Is Seidl's plan optimal for four electrons with a softened Coulomb repulsion?

On a continuous line, the unit cells from x = 0 to 8 have constant densities ρ = A 0.25, B 0.4, C 0.6, D 0.75, E 0.75, F 0.6, G 0.4, H 0.25. Pairs at distance d repel with w = 1/√(d² + 6.25). V is the least mean repulsion of any plan, a joint distribution of the 4 positions with density ρ.

Bounds on V are rounded outwards (lower ones down, upper ones up), and percentages come from the printed numbers. Numbers after “at least” are rounded down, and those after “within” up, as is the constant κ.

With ∫xρ = 16 and ∫x²ρ ≈ 78.53, the mean d² of a pair is at most (2/3)(78.53 − 256/4) ≈ 9.69, which would need a fixed centre of mass. As w is falling and convex in d², V ≥ 1.502.

The running totals of ρ are 0.25, 0.65, 1.25, 2, 2.75, 3.35, 3.75, 4. Seidl's plan puts particles where they reach t, t + 1, t + 2 and t + 3, for t uniform in (0, 1), moving linearly through
t | positions | repulsion, at the unrounded positions
0 | 0, 2.58, 4, 5.42 | 1.618
0.25 | 1, 3, 4.33, 5.83 | 1.697
0.35 | 1.25, 3.13, 4.47, 6 | 1.708
0.65 | 2, 3.53, 4.87, 6.75 | 1.708
0.75 | 2.17, 3.67, 5, 7 | 1.697
1 | 2.58, 4, 5.42, 8 | 1.618
Integrating over t gives V ≤ 1.681161. The plan would be optimal if w were convex in d, but w is concave below d ≈ 1.77. The tangent at d = 3.19 stays under w down to 0, and using it on that stretch makes w convex and gives V ≥ 1.640565. The two differ because neighbours come within 1.34.

A plan on cell centres becomes a continuous one, with the same distances, when all particles slide together across their cells. This one gives V ≤ 1.687:
probability | cells | d | repulsion, rounded
0.1 | ADEF | 3, 4, 5, 1, 2, 1 | 0.2561 + 0.2120 + 0.1789 + 0.3714 + 0.3123 + 0.3714 = 1.7021
0.15 | ADEG | 3, 4, 6, 1, 3, 2 | 0.2561 + 0.2120 + 0.1538 + 0.3714 + 0.2561 + 0.3123 = 1.5617
0.25 | BDEG | 2, 3, 5, 1, 3, 2 | 0.3123 + 0.2561 + 0.1789 + 0.3714 + 0.2561 + 0.3123 = 1.6871
0.15 | BDEH | 2, 3, 6, 1, 4, 3 | 0.3123 + 0.2561 + 0.1538 + 0.3714 + 0.2120 + 0.2561 = 1.5617
0.25 | CCFF | 0, 3, 3, 3, 3, 0 | 0.4000 + 0.2561 + 0.2561 + 0.2561 + 0.2561 + 0.4000 = 1.8244
0.1 | CDEH | 1, 2, 5, 1, 4, 3 | 0.3714 + 0.3123 + 0.1789 + 0.3714 + 0.2120 + 0.2561 = 1.7021

For a lower bound, take any plan and round each coordinate up or down at random, independently and without bias, to a mesh of spacing h. That adds a variance of h²/6 on average, so if w″ ≤ κ the repulsion rises by at most κh²/6 for each pair, or κh² in all. Here w″ peaks at d² = 9.375, and κ = 0.013 suffices. Whatever the plan, each cell's weight goes equally to its ends, giving node occupations m. So for any potential u on the nodes, the rounded plan costs at least the mesh bound, Σmu + min(repulsion − Σu), minimized over all their configurations. For h = 1, with an optimal u rounded:
x = 0, 1, 2, 3, 4, 5, 6, 7, 8: m = 0.125, 0.325, 0.5, 0.675, 0.75, 0.675, 0.5, 0.325, 0.125; u = 0.005, 0.125, 0.261, 0.371, 0.404, 0.366, 0.251, 0.114, 0
Rounded down, Σmu is 1.1347 and the minimum is 0.5300, with particles at 1, 3, 5 and 6.

Finer meshes, with upper bounds from sliding plans across cells of side h (the best of which stands for V in gap/V), give
h | nodes | mesh bound | κh², rounded up | V ≥ | V ≤ | gap/V | time
1 | 9 | 1.664 | 0.013 | 1.651 | 1.687 | 2.1% | 0.01 s
1/2 | 17 | 1.6733 | 0.0033 | 1.6700 | 1.6791 | 0.54% | 0.02 s
1/4 | 33 | 1.67536 | 0.00082 | 1.67454 | 1.67673 | 0.13% | 0.07 s
1/8 | 65 | 1.67581 | 0.00021 | 1.67560 | 1.67612 | 0.031% | 0.6 s
1/16 | 129 | 1.675926 | 0.000051 | 1.675875 | 1.676010 | 0.0081% | 7 s

In the finest mesh plan, particles can coincide, and the centre of mass has variance 0.15, against 0.31 in Seidl's. A particle's mean distance to its nearest neighbour, by its cell, is (uncertified)
cell | A | B | C | D | E | F | G | H
Seidl's plan | 2.29 | 1.77 | 1.43 | 1.35 | 1.35 | 1.43 | 1.77 | 2.29
mesh plan | 2.59 | 2.13 | 0.74 | 1.05 | 1.05 | 0.74 | 2.13 | 2.59

The best of these bounds are 1.675875 ≤ V ≤ 1.676010, so Seidl's plan is too high by at least 0.30%. Changing the range in w = 1/√(d² + s), and taking the better of the mesh h = 1/8 and the bounds from Seidl's plan:
s | V ≥ | V ≤ | Seidl's plan | which is
1 | 2.3918 | 2.3919 | 2.3919 | optimal, as the tangent at d = 1.28 leaves w unchanged at all its distances
2.25 | 2.12619 | 2.12702 | 2.12702 | within 0.040%, but not proved optimal
16 | 1.23504 | 1.23526 | 1.24260 | too high by at least 0.59%
56.25 | 0.74419 | 0.74425 | 0.74741 | too high by at least 0.42%